Temple's inequality by Wick ordering in two dimensions

(a) A particle in two dimensions has H = −∇² + V with V = x⁴ + x²y²/2 + y⁴/2 + x² (ħ²/2m = 1). E₀ is its lowest energy. Enclose E₀ from the mean and variance of H in a Gaussian.
(b) As in (a), with V = x⁴ + x²y²/2 + y⁴/2 + x² + y².
(c) As in (a), with V = x⁴ + x²y²/2 + y⁴/2 + x² + 4y².

Bounds are rounded outwards (lower ones down, upper ones up), and energy variances are rounded up. Gaps and percentages come from the rounded numbers as printed.

(a) The ground state is unchanged by every reversal of coordinates that keeps V; let E₁ be the next such level. With V₀ = 9x²/4 + 9y²/4,
  V − V₀ = (x² + y²/4 − 5/8)² + (7/16)(y² − 31/14)² − 71/28
V₀'s first such excited state is the one that grows as x² times its Gaussian, at 3/2 + 3/2 + 3 + 3 = 9, so E₁ ≥ 9 − 71/28 > 32/5 = ρ. If E₁ ≥ ρ, then (H − E₀)(H − ρ) ≥ 0, so a state of mean energy η < ρ and variance σ² gives Temple's bounds η − σ²/(ρ − η) ≤ E₀ ≤ η.

If a Gaussian φ² gives x the variance α, the Wick powers :x²: = x² − α, :x³: = x³ − 3αx and :x⁴: = x⁴ − 6αx² + 3α² are orthogonal, with ⟨(:xⁿ:)²⟩ = n!αⁿ. Mixed powers are their products. In them, the constant term of Hφ/φ is η and the rest gives σ².

Take φ = e^(−x² − y²/2), with variances (1/4, 1/2). Then
  Hφ/φ = x⁴ + x²y²/2 + y⁴/2 − 3x² − y² + 3
    = :x⁴: + (1/2):x²y²: + (1/2):y⁴: − (5/4):x²: + (5/8):y²: + 19/8
  σ² = (3/32) + (1/2)²(1/16) + (1/2)²(3/2) + (5/4)²(1/8) + (5/8)²(1/2) ≤ 0.875
with 43% of that from :y⁴:. So η = 19/8 and E₀ ≥ 19/8 − 0.875/(32/5 − 19/8) = 397/184 > 2.157.

Take φ = e^(−5x²/6 − 2y²/3), with variances (3/10, 3/8). Then
  Hφ/φ = x⁴ + x²y²/2 + y⁴/2 − 16x²/9 − 16y²/9 + 3
    = :x⁴: + (1/2):x²y²: + (1/2):y⁴: + (151/720):x²: − (181/360):y²: + 7479/3200
  σ² = (243/1250) + (1/2)²(81/1600) + (1/2)²(243/512) + (151/720)²(9/50) + (181/360)²(9/32) ≤ 0.405
with 48% of that from :x⁴:. So η = 7479/3200 and E₀ ≥ 7479/3200 − 0.405/(32/5 − 7479/3200) > 2.237.

So 2.237 ≤ E₀ ≤ 2.338, a gap of 4.4% of the zero-point energy. Numerically (uncertified) E₀ ≈ 2.3001. On the same scale the lower bounds 2.157 and 2.237 miss it by 6.2% and 2.7%, and the upper bounds 2.375 and 2.338 by 3.3% and 1.6%.

(b) With V₀ = 9x²/4 + 9y²/4,
  V − V₀ = (x² + y²/4 − 5/8)² + (7/16)(y² − 15/14)² − 25/28
V₀'s first such excited state is the one that grows as x² times its Gaussian, at 3/2 + 3/2 + 3 + 3 = 9, so E₁ ≥ 9 − 25/28 > 81/10 = ρ.

Take φ = e^(−x² − y²), with variances (1/4, 1/4). Then
  Hφ/φ = x⁴ + x²y²/2 + y⁴/2 − 3x² − 3y² + 4
    = :x⁴: + (1/2):x²y²: + (1/2):y⁴: − (11/8):x²: − (17/8):y²: + 45/16
  σ² = (3/32) + (1/2)²(1/64) + (1/2)²(3/32) + (11/8)²(1/8) + (17/8)²(1/8) ≤ 0.922
with 61% of that from :y²:. So η = 45/16 and E₀ ≥ 45/16 − 0.922/(81/10 − 45/16) > 2.638.

Take φ = e^(−7x²/8 − 3y²/4), with variances (2/7, 1/3). Then
  Hφ/φ = x⁴ + x²y²/2 + y⁴/2 − 33x²/16 − 5y²/4 + 13/4
    = :x⁴: + (1/2):x²y²: + (1/2):y⁴: − (61/336):x²: − (3/28):y²: + 3179/1176
  σ² = (384/2401) + (1/2)²(16/441) + (1/2)²(8/27) + (61/336)²(8/49) + (3/28)²(2/9) ≤ 0.252
with 63% of that from :x⁴:. So η = 3179/1176 and E₀ ≥ 3179/1176 − 0.252/(81/10 − 3179/1176) > 2.656.

So 2.656 ≤ E₀ ≤ 2.704, a gap of 1.8% of the zero-point energy. Numerically (uncertified) E₀ ≈ 2.6864. On the same scale the lower bounds 2.638 and 2.656 miss it by 1.8% and 1.1%, and the upper bounds 2.813 and 2.704 by 4.7% and 0.66%.

(c) With V₀ = 4x² + 4y²,
  V − V₀ = (x² + y²/4 − 3/2)² + (7/16)(y² + 6/7)² − 18/7
V₀'s first such excited state is the one that grows as x² times its Gaussian, at 2 + 2 + 4 + 4 = 12, so E₁ ≥ 12 − 18/7 = 66/7 = ρ.

Take φ = e^(−x² − y²), with variances (1/4, 1/4). Then
  Hφ/φ = x⁴ + x²y²/2 + y⁴/2 − 3x² + 4
    = :x⁴: + (1/2):x²y²: + (1/2):y⁴: − (11/8):x²: + (7/8):y²: + 57/16
  σ² = (3/32) + (1/2)²(1/64) + (1/2)²(3/32) + (11/8)²(1/8) + (7/8)²(1/8) ≤ 0.454
with 52% of that from :x²:. So η = 57/16 and E₀ ≥ 57/16 − 0.454/(66/7 − 57/16) > 3.485.

Take φ = e^(−7x²/8 − 9y²/8), with variances (2/7, 2/9). Then
  Hφ/φ = x⁴ + x²y²/2 + y⁴/2 − 33x²/16 − 17y²/16 + 4
    = :x⁴: + (1/2):x²y²: + (1/2):y⁴: − (239/1008):x²: − (85/336):y²: + 4664/1323
  σ² = (384/2401) + (1/2)²(64/3969) + (1/2)²(128/2187) + (239/1008)²(8/49) + (85/336)²(8/81) ≤ 0.195
with 82% of that from :x⁴:. So η = 4664/1323 and E₀ ≥ 4664/1323 − 0.195/(66/7 − 4664/1323) > 3.492.

So 3.492 ≤ E₀ ≤ 3.526, a gap of 0.97% of the zero-point energy. Numerically (uncertified) E₀ ≈ 3.5123. On the same scale the lower bounds 3.485 and 3.492 miss it by 0.78% and 0.58%, and the upper bounds 3.563 and 3.526 by 1.4% and 0.39%.